Covering a molecule with small reduced density matrices: 7 electrons in 7 orbitals of H₃C···H···CH₂CH=CH₂ with H1 1.78 Å from C2 and 1.13 Å from C6

The reacting complex H₃C···H···CH₂CH=CH₂, with H1 1.78 Å from C2 and 1.13 Å from C6, in a straight line. Bond lengths in Å: C2–H4 1.08; C6–C7 1.49. We keep 7 electrons in 7 localized ROHF/cc-pVDZ orbitals of the doublet, and freeze the other 26. Filled in the mean field: 1 = σ(C6–C7), 2 = σ(C2–H4), 3 = σ(H1–C6). Half filled: 4 = sp(C2). Empty: 5 = σ*(C2–H4), 6 = σ*(C6–C7), 7 = σ*(H1–C6).

H = Σ h_pq E_pq + ½ Σ (pq|rs)(E_pq E_rs − δ_qr E_ps), where E_pq = a_p†a_q + b_p†b_q, and a and b annihilate up and down electrons. Our bounds are for this finite model, defined by these rounded integrals, with h_pq = h_qp, (pq|rs) = (qp|rs) = (rs|pq) and all others zero. Repulsion integrals under 10 were replaced by their mean field. All energies are in millihartree.
h11 = −2725, h22 = −2559, h33 = −2826, h44 = −2267, h55 = −1657, h66 = −1742, h77 = −1966, h12 = 1, h13 = −140, h14 = 20, h16 = −165, h17 = 51, h23 = −24, h24 = −107, h25 = −139, h27 = 26, h34 = 24, h36 = −57, h37 = 4, h45 = −34, h46 = 3, h47 = −60, h56 = −6, h57 = 11, h67 = 19
(11|11) = 712, (11|22) = 153, (11|33) = 396, (11|44) = 200, (11|55) = 150, (11|66) = 643, (11|77) = 401, (22|22) = 696, (22|33) = 223, (22|44) = 450, (22|55) = 631, (22|66) = 152, (22|77) = 242, (33|33) = 658, (33|44) = 318, (33|55) = 219, (33|66) = 406, (33|77) = 617, (44|44) = 554, (44|55) = 449, (44|66) = 201, (44|77) = 341, (55|55) = 627, (55|66) = 150, (55|77) = 239, (66|66) = 636, (66|77) = 414, (77|77) = 627
(13|13) = 16, (16|16) = 151, (17|17) = 16, (24|24) = 36, (25|25) = 148, (34|34) = 37, (36|36) = 18, (37|37) = 146, (45|45) = 29, (47|47) = 41, (67|67) = 20
(11|13) = 15, (11|14) = 12, (11|16) = −11, (11|24) = 12, (11|34) = −58, (11|36) = 28, (11|37) = −79, (11|47) = 59, (22|14) = −10, (22|27) = −14, (22|34) = 50, (22|37) = 26, (22|45) = 26, (22|47) = −69, (33|13) = 23, (33|16) = 84, (33|17) = −25, (33|24) = 25, (33|25) = 25, (33|34) = −68, (33|37) = 34, (33|47) = 57, (33|67) = −12, (44|14) = −13, (44|16) = 22, (44|24) = 33, (44|25) = 98, (44|27) = −12, (44|34) = 60, (44|37) = 39, (44|47) = −73, (55|14) = −10, (55|24) = −14, (55|27) = −11, (55|34) = 50, (55|37) = 25, (55|45) = 15, (55|47) = −71, (66|13) = 10, (66|14) = 11, (66|24) = 12, (66|34) = −61, (66|36) = 21, (66|37) = −86, (66|47) = 62, (77|13) = 15, (77|16) = 92, (77|17) = −19, (77|24) = 26, (77|25) = 34, (77|34) = −50, (77|37) = 40, (77|47) = 51
(13|17) = −14, (13|36) = 14, (13|67) = −14, (16|34) = −20, (16|37) = −34, (16|47) = 20, (17|36) = −13, (17|67) = 16, (24|25) = 22, (24|45) = 18, (25|34) = 15, (25|45) = −20, (25|47) = −25, (34|37) = 32, (34|47) = −29, (36|67) = −16, (37|47) = −23

We want to raise a lower bound on the energy E of the lowest doublet by treating small clusters of orbitals exactly. Which clusters should they be, and how much does it matter that they agree where they overlap? The variational 2-RDM (two-electron reduced density matrix) lower bound, or bootstrap, is a semidefinite program. Its unknowns are the one- and two-body moments (expectation values), and it minimizes ⟨H⟩ under conditions that the true state meets. The moments that it finds, the minimizer, need not be those of any state. They can be taken real, and averaged over spin rotations. For an open shell, averaging over rotations makes the program smaller but the bound weaker. We start with the sum rules ⟨N⟩ = 7, ⟨E_pq N⟩ = 7⟨E_pq⟩ and ⟨S²⟩ = ¾, and with ⟨O†O⟩ ≥ 0 for every O that removes two electrons (the P condition), adds two (Q) or moves one (G). At each step we try several further conditions, and keep the cheapest that gains at least two thirds as much as the best.

For orbital 1, say, α1 = a1†a1, β1 = b1†b1, α1′ = 1 − α1, n1 = E11, m1 = 2 − n1, S1 is its spin, and s1 and d1 project on single and double occupation. A configuration lists the number of electrons in each orbital. The upper bound comes from a trial state, here the lowest doublet eigenvector, at −11546.137. Its main configurations, with their weights rounded down, are 2221000 97.3%, 2021200 0.72%, 2201002 0.65%, 0221020 0.58%, 2211001 0.19%, 2121100 0.09%. Numbers are computed in floating point unless they are called proved. Proved bounds are rounded outwards. Unproved energies and gains can be off by 1 in their last digit, as we round them so that they add up. Working uses the printed numbers, an expectation value given without working uses the unrounded moments, and a 0 may be a small number rounded.

Step 1. P, Q and G give −11550.858, which leaves a gap of 4.721. We show a few of the moments, rounded, in units of 10⁻⁴. We mostly pick ones that differ a lot from the trial state's, or that a test below depends on.
moment | meaning | trial state | minimizer
d6 | σ*(C6–C7) doubly occupied | 61 | 68
m3n7 | holes in σ(H1–C6) times electrons in σ*(H1–C6) | 311 | 362
S1·S4 | spin correlation of σ(C6–C7) and sp(C2) | 0 | 26
S4·S6 | spin correlation of sp(C2) and σ*(C6–C7) | 0 | 31
S4·S7 | spin correlation of sp(C2) and σ*(H1–C6) | −11 | −47
E52 | an electron from σ(C2–H4) to σ*(C2–H4) | −6 | −8
E73² | a pair from σ(H1–C6) to σ*(H1–C6) | −1616 | −1713
Against the trial state, the minimizer changes the terms of H that move no electrons by +6.10. Among the others, it saves most on moving a pair from σ(H1–C6) to σ*(H1–C6) (−1.41), then an electron from σ(C2–H4) to σ*(C2–H4) (−1.33), then an electron from σ(H1–C6) to σ*(H1–C6) (−1.21).

Erdahl's T1 condition is ⟨O†O + OO†⟩ ≥ 0 for any sum O of products of three annihilators. The three-body terms cancel. T2 is like T1, but for products of a creator followed by two annihilators. The negative eigenvalues of the whole T1 matrix, over spin orbitals, add up to −815 in those units, with most weight on products of the orbitals 347 (18%), 245 (14%), 146 (11%) and 137 (5%). Those of T2 add up to −3247, led by 7†47 (5%), 2†24 (4%), 4†25 (4%) and 5†45 (4%).

To find the numbered tests, we scan thousands of simple inequalities at the minimizer, and pick a few that it breaks, favouring short ones with a large estimated gain.

(1) The spin of sp(C2) can couple to σ*(C6–C7) only while that holds one electron, and S4·S6 is −¾ in a singlet and ¼ in a triplet. So S4·S6 ≤ ¼ s6.
⟨¼ s6 − S4·S6⟩ = ¼(13) − 31 = −27.75, which is impossible. The trial state gives 2.9.

(2) X = α4 + α7 − α3′ takes integer values, so X(X − 1) ≥ 0.
⟨½X(X − 1)⟩ = ⟨α3′ − α3′α4 − α3′α7 + α4α7⟩ = 99 − 62 − 89 + 27 = −25, which is impossible. The trial state gives 1.5.

We can ask that a few orbitals have a positive reduced density matrix, with only the electron numbers and spins that the other orbitals can complete. Its higher moments are new unknowns, shared with any other condition on those orbitals.
A condition's cost is its number of Lagrange multipliers: one for an equation or inequality, and r(r + 1)/2 for each spin block with r rows, which makes 3724 for P, Q and G. Its least eigenvalue is that of its matrix at the current minimizer, in the moments' units, with a row for each distinct product of operators. Its gain is the rise in the bound when we add it and solve again. A density matrix has a row for each allowed state. Higher moments are chosen to make the least eigenvalue as large as possible, even where kept conditions share them.
We rank the small sets of orbitals by an estimate of their gain, and try the leading ones and a few others.
condition | cost | least eigenvalue | gain
density matrix of {4,6} | 15 | −14 | 0.096
density matrix of {1,4,6} | 105 | −3.8 | 0.294
density matrix of {2,4,5} | 105 | −5.3 | 1.500
density matrix of {3,4,6} | 105 | −3.6 | 0.160
density matrix of {3,4,7} | 105 | −2.3 | 0.961
We keep the density matrix of {2,4,5}, and the gap falls to 3.221.

T2′ extends T2 by letting each of its two squares add its own single annihilators, on any of the same orbitals, to O. Braces limit O to some orbitals. Doublet or quartet limits O to that spin. Occupation probabilities are only the diagonal of a density matrix: each pattern of up and down electrons on the orbitals gets a nonnegative probability. Three-positivity is ⟨O†O⟩ ≥ 0 for every O with terms of degree one and three, with the three-body moments as new unknowns.
How much of that density matrix was needed? Each of these follows from it, and is tried in its place.
condition | cost | least eigenvalue | gain | part of its gain
occupation probabilities of {2,4,5} | 36 | −0.41 | 0.049 | 3%
T1 on {2,4,5} | 37 | −52 | 1.186 | 79%
quartet T2 on {2,4,5} | 45 | −19 | 0.726 | 48%
density matrices of {2,4}, {2,5} and {4,5} | 45 | −5.3 | 0.069 | 5%
T2′ on {2,4,5} | 606 | −66 | 1.487 | 99%
T1 on {2,4,5} plus T2′ on {2,4,5} | 643 | – | 1.493 | over 99%
three-positivity on {2,4,5} | 1094 | −49 | 1.500 | 100%

Step 2.
moment | meaning | trial state | minimizer
d6 | σ*(C6–C7) doubly occupied | 61 | 68
S1·S4 | spin correlation of σ(C6–C7) and sp(C2) | 0 | 27
S4·S6 | spin correlation of sp(C2) and σ*(C6–C7) | 0 | 31
S4·S7 | spin correlation of sp(C2) and σ*(H1–C6) | −11 | −47
E73 | an electron from σ(H1–C6) to σ*(H1–C6) | 21 | 17

(3) This tests the spins and occupations of σ(C6–C7), sp(C2) and σ*(C6–C7) with the T2 operators u = b6†b4a6 and v = b1†a1b4, writing (u,v) for ⟨u†v + vu†⟩.
(u,u) = ⟨β4α6β6′ + β4′α6′β6⟩ = ⟨β6 + β4α6 − β4β6 − α6β6⟩ = 74 + 26 − 47 − 68 = −15, which is already impossible
(v,v) = ⟨α1β1′β4 + α1′β1β4′⟩ = ⟨α1′ − α1′β1′ − α1′β4 + β1′β4⟩ = 75 − 67 − 48 + 30 = −10, which is already impossible
(u,v) = ⟨a1†b6†b1a6⟩ = 7
For O = 3u − 2v, (O,O) = 9(−15) + 4(−10) − 12(7) = −259, which is impossible. The trial state gives 31.

(4) W = 3 S1·S6 − 2 S4·S6 vanishes unless σ*(C6–C7) has an unpaired electron. If only orbital 1 has one too, W ≥ −9/4, and if only 4 has, W ≥ −½. If both have, W is ¼ in the quartet and −¼ ± ½√19 in the doublets. So, rounding down, W ≥ −(5/2) s6.
⟨(5/2) s6 + 3 S1·S6 − 2 S4·S6⟩ = (5/2)(13) + 3(−10) − 2(31) = −59.5, which is impossible. The trial state gives 11.6.

condition | cost | least eigenvalue | gain
density matrix of {1,4,6} | 105 | −3.8 | 0.255
density matrix of {3,4,7} | 105 | −2.3 | 0.919
density matrix of {3,5,7} | 105 | −0.53 | 0.022
density matrix of {4,6,7} | 105 | −3.5 | 0.200
We keep the density matrix of {3,4,7}, and the gap falls to 2.302.

Step 3.
moment | meaning | trial state | minimizer
m2m3 | holes in σ(C2–H4) times holes in σ(H1–C6) | 5 | 105
S1·S4 | spin correlation of σ(C6–C7) and sp(C2) | 0 | −25
S4·S6 | spin correlation of sp(C2) and σ*(C6–C7) | 0 | 27
E73² | a pair from σ(H1–C6) to σ*(H1–C6) | −1616 | −1687
E52E74 | electrons from σ(C2–H4) to σ*(C2–H4) and from sp(C2) to σ*(H1–C6) | 243 | 431

The negative eigenvalues of T1 add up to −731, led by 146 (12%), 347 (11%), 245 (7%) and 237 (6%). Those of T2 add up to −2994, led by 4†37 (3%), 3†34 (3%), 1†14 (3%) and 4†16 (3%).

(5) X = α4 + β6 − α1′ takes integer values, so X(X − 1) ≥ 0.
⟨½X(X − 1)⟩ = ⟨α1′ − α1′α4 − α1′β6 + α4β6⟩ = 72 − 44 − 66 + 25 = −13, which is impossible. The trial state gives 5.6.

An independent density matrix keeps its higher moments to itself, which matters only if it has two or more orbitals in common with another.
condition | cost | least eigenvalue | gain if independent | gain
density matrix of {1,3,5} | 105 | −1.0 | – | 0.005
density matrix of {1,3,6} | 105 | −0.40 | – | 0.293
density matrix of {1,4,6} | 105 | −3.2 | – | 0.034
density matrix of {1,6,7} | 105 | −0.69 | – | 0.256
density matrix of {4,6,7} | 105 | −3.3 | 0.018 | 0.019
The last addition has cut the gain of the density matrix of {4,6,7} from 0.200 to 0.019. We keep the density matrix of {1,3,6}, and the gap falls to 2.009.

Step 4.
moment | meaning | trial state | minimizer
m2m3 | holes in σ(C2–H4) times holes in σ(H1–C6) | 5 | 114
m3n5 | holes in σ(H1–C6) times electrons in σ*(C2–H4) | 5 | 115
S4·S6 | spin correlation of sp(C2) and σ*(C6–C7) | 0 | 24
E64 | an electron from sp(C2) to σ*(C6–C7) | −34 | −92
E73² | a pair from σ(H1–C6) to σ*(H1–C6) | −1616 | −1685
Against the trial state, the minimizer changes the terms of H that move no electrons by +3.02. Among the others, it saves most on moving a pair from σ(H1–C6) to σ*(H1–C6) (−1.00), then two electrons from σ(C2–H4) and sp(C2) to σ*(C2–H4) and σ*(H1–C6) (−0.92), then two electrons from σ(C6–C7) and sp(C2) to σ*(C6–C7) and σ*(H1–C6) (−0.48).

(6) This tests the amplitude for moving an electron from sp(C2) to σ*(C6–C7) with the T2 operators u = b6†b4a6 and v = b6†a4b4.
(u,u) = ⟨β4α6β6′ + β4′α6′β6⟩ = ⟨β6 + β4α6 − β4β6 − α6β6⟩ = 72 + 24 − 40 − 67 = −11, which is already impossible
(v,v) = ⟨α4β4β6′ + α4′β4′β6⟩ = ⟨β6 + α4β4 − α4β6 − β4β6⟩ = 72 + 22 − 24 − 40 = 30
(u,v) = ⟨−a6†a4β4 + a6†a4β6⟩ = −(−3) + 1 = 4
For O = 7u − v, (O,O) = 49(−11) + 30 − 14(4) = −565, which is impossible. The trial state gives 314.

condition | cost | least eigenvalue | gain if independent | gain
density matrix of {4,6} | 15 | −11 | – | 0.013
density matrix of {1,4,5} | 105 | −0.56 | 0.011 | 0.012
density matrix of {1,4,6} | 105 | −2.8 | 0.056 | 0.083
density matrix of {1,6,7} | 105 | −0.31 | 0.130 | 0.140
density matrix of {2,4,6} | 105 | −2.9 | 0.015 | 0.016
density matrix of {3,4,6} | 105 | −2.8 | 0.016 | 0.028
The last addition has raised the gain of the density matrix of {1,4,6} from 0.034 to 0.083. We keep the density matrix of {1,6,7}, and the gap falls to 1.869.

In one more step we solve with 4 conditions, but the one that we would keep narrows the gap by only 4%. We stop without it.

These four additions cost 420. Leaving out each addition in turn would lose 1.428, 0.955, 0.177 and 0.140. For comparison, P, Q and G would leave 1.621 with the density matrices of all triples at a cost of 3675, or 0.951 with all of T1 at a cost of 6958, or 0.078 with all of T2′ at a cost of 74781.

For the member of the multiplet with Sz = S, which S₊ annihilates, instead of the average over rotations, P, Q and G alone would cost 10675 and leave an energy gap of 1.727.

For the conditions that we kept, the Lagrange multipliers write H as a constant plus terms with nonnegative expectation values (a sum-of-squares certificate, too long to print). Rounding them and the trial state, checking in exact arithmetic and rounding the result outwards proves −11548.006 ≤ E ≤ −11546.136.
Evaluating the certificate in the trial state shows where the remaining gap is, rounded so as to add up: 0.166 in P, 0.123 in Q, 1.151 in G, 0.014 in the density matrix of {2,4,5}, 0.268 in the density matrix of {3,4,7}, 0.068 in the density matrix of {1,3,6} and 0.079 in the density matrix of {1,6,7}.